Completing the square for a well with an algebraic tail in two dimensions

(a) A particle in two dimensions has H = −∇² + V with V = −36/(1 + r²) (ħ²/2m = 1). E₀ is its lowest energy with angular momentum ℓ = 1. Bound E₀ from below by factorizing H, and from above by a trial state.
(b) As in (a), with V = −60/(1 + r²).

Bounds are rounded outwards (lower ones down, upper ones up). Gaps, and the percentages by which bounds miss, come from the rounded numbers as printed.

(a) Writing ψ = re^(iθ)f(r) makes f a radial function in 4 dimensions, with ∇²f = f″ + 3f′/r and weight r³. Put y = 1/(1 + r²) ∈ (0, 1], so that y′ = −2ry², r² = 1/y − 1 and V = −36y.

For real W(r), integrating ‖f′ + Wf‖² by parts gives H = A†A + U, with A = d/dr + W and U = V + div W − W², where div W = W′ + 3W/r. As A†A ≥ 0, E₀ ≥ inf U, and a number lies under U if the difference can be written with no negative term.

With W = ary, U = (−a² + 2a − 36)y + (a² + 2a)y², and inf U is largest near a = 5.35. For W = 5ry,
  div W = 10y + 10y² and W² = 25y − 25y²
  U = 35y² − 51y
  U + 93/5 = 93/5 − 51y + 35y² = 35(y − 51/70)² + 3/140 ≥ 0
so E₀ ≥ −93/5 = −18.6.

With W = r(ay + by²), U = (−a² + 2a − 36)y + (a² − 2ab + 2a)y² + (2ab − b² + 4b)y³ + b²y⁴, and inf U is largest near a = 7.61 and b = −3.03. For W = r(15y/2 − 29y²/10),
  div W = 15y + 15y² − 58y³/5 and W² = 225y/4 − 399y²/4 + 5191y³/100 − 841y⁴/100
  U = −309y/4 + 459y²/4 − 6351y³/100 + 841y⁴/100
  U + 177/10 = (y − 5/8)²[(1 − y)(3567/80 − 841y/100) + 807/1280] + (3009/81920 − 13y/512) ≥ 0
so E₀ ≥ −177/10 = −17.7.

Upper bound. The mean energy of any trial state is at least E₀. The state f = y^a has ⟨yⁿ⁺¹⟩/⟨yⁿ⟩ = (2a + n − 2)/(2a + n), and kinetic energy 8a(a − 1)/(2a + 1). So ⟨H⟩ = 8a(a − 1)/(2a + 1) − 36(a − 1)/a, which has a minimum near a = 3.09, and a = 3 gives E₀ ≤ 48/7 − 24 = −120/7 < −17.14.

A more flexible state does better. Take f = (1 − 3y/4)φ with φ = y⁴, so that f′/φ = r(15y²/2 − 8y). Averaging over the normalized φ², ⟨yⁿ⁺¹⟩/⟨yⁿ⟩ = (n + 6)/(n + 8), so ⟨y⟩ = 3/4, ⟨y²⟩ = 7/12, ⟨y³⟩ = 7/15 and ⟨y⁴⟩ = 21/55. Then
  norm = ⟨1 − 3y/2 + 9y²/16⟩ = 1 − 9/8 + 21/64 = 13/64
  kinetic = ⟨64y − 184y² + 705y³/4 − 225y⁴/4⟩ = 48 − 322/3 + 329/4 − 945/44 = 95/66
  potential = ⟨−36y + 54y² − 81y³/4⟩ = −27 + 63/2 − 189/20 = −99/20
and E₀ ≤ (95/66 − 99/20)/(13/64) = −37072/2145 < −17.28.

So −17.70 ≤ E₀ ≤ −17.28, a gap of 2.4% of the binding energy. Numerically (uncertified) E₀ ≈ −17.319. On the same scale the lower bounds −18.60 and −17.70 miss it by 7.4% and 2.2%, and the upper bounds −17.14 and −17.28 by 1.0% and 0.23%. In the numerical state, and for the last W, ⟨A†A⟩ makes up 11% of E₀ + 177/10 and ⟨U + 177/10⟩ the other 89%.

(b) Put y = 1/(1 + r²) ∈ (0, 1], so that y′ = −2ry², r² = 1/y − 1 and V = −60y.

With W = ary, U = (−a² + 2a − 60)y + (a² + 2a)y², and inf U is largest near a = 7.03. For W = 7ry,
  div W = 14y + 14y² and W² = 49y − 49y²
  U = 63y² − 95y
  U + 215/6 = 215/6 − 95y + 63y² = 63(y − 95/126)² + 5/252 ≥ 0
so E₀ ≥ −215/6 > −35.84.

With W = r(ay + by²), U = (−a² + 2a − 60)y + (a² − 2ab + 2a)y² + (2ab − b² + 4b)y³ + b²y⁴, and inf U is largest near a = 10.2 and b = −3.89. For W = r(31y/3 − 4y²),
  div W = 62y/3 + 62y²/3 − 16y³ and W² = 961y/9 − 1705y²/9 + 296y³/3 − 16y⁴
  U = −1315y/9 + 1891y²/9 − 344y³/3 + 16y⁴
  U + 2825/81 = (y − 2/3)²[(1 − y)(232/3 − 16y) + 41/36] + y²/12 ≥ 0
so E₀ ≥ −2825/81 > −34.88.

Upper bound. The state f = y^a has ⟨yⁿ⁺¹⟩/⟨yⁿ⟩ = (2a + n − 2)/(2a + n), and kinetic energy 8a(a − 1)/(2a + 1). So ⟨H⟩ = 8a(a − 1)/(2a + 1) − 60(a − 1)/a, which has a minimum near a = 3.95, and a = 4 gives E₀ ≤ 32/3 − 45 = −103/3 < −34.33.

A more flexible state does better. Take f = (1 − 7y/10)φ with φ = y⁵, so that f′/φ = r(42y²/5 − 10y). Averaging over the normalized φ², ⟨yⁿ⁺¹⟩/⟨yⁿ⟩ = (n + 8)/(n + 10), so ⟨y⟩ = 4/5, ⟨y²⟩ = 36/55, ⟨y³⟩ = 6/11 and ⟨y⁴⟩ = 6/13. Then
  norm = ⟨1 − 7y/5 + 49y²/100⟩ = 1 − 28/25 + 441/1375 = 276/1375
  kinetic = ⟨100y − 268y² + 5964y³/25 − 1764y⁴/25⟩ = 80 − 9648/55 + 35784/275 − 10584/325 = 7648/3575
  potential = ⟨−60y + 84y² − 147y³/5⟩ = −48 + 3024/55 − 882/55 = −498/55
and E₀ ≤ (7648/3575 − 498/55)/(276/1375) = −61805/1794 < −34.45.

So −34.88 ≤ E₀ ≤ −34.45, a gap of 1.7% of the height above the bottom of the well (25.5). Numerically (uncertified) E₀ ≈ −34.478. On the same scale the lower bounds −35.84 and −34.88 miss it by 5.3% and 1.6%, and the upper bounds −34.33 and −34.45 by 0.58% and 0.11%. In the numerical state, and for the last W, ⟨A†A⟩ makes up 5% of E₀ + 2825/81 and ⟨U + 2825/81⟩ the other 95%.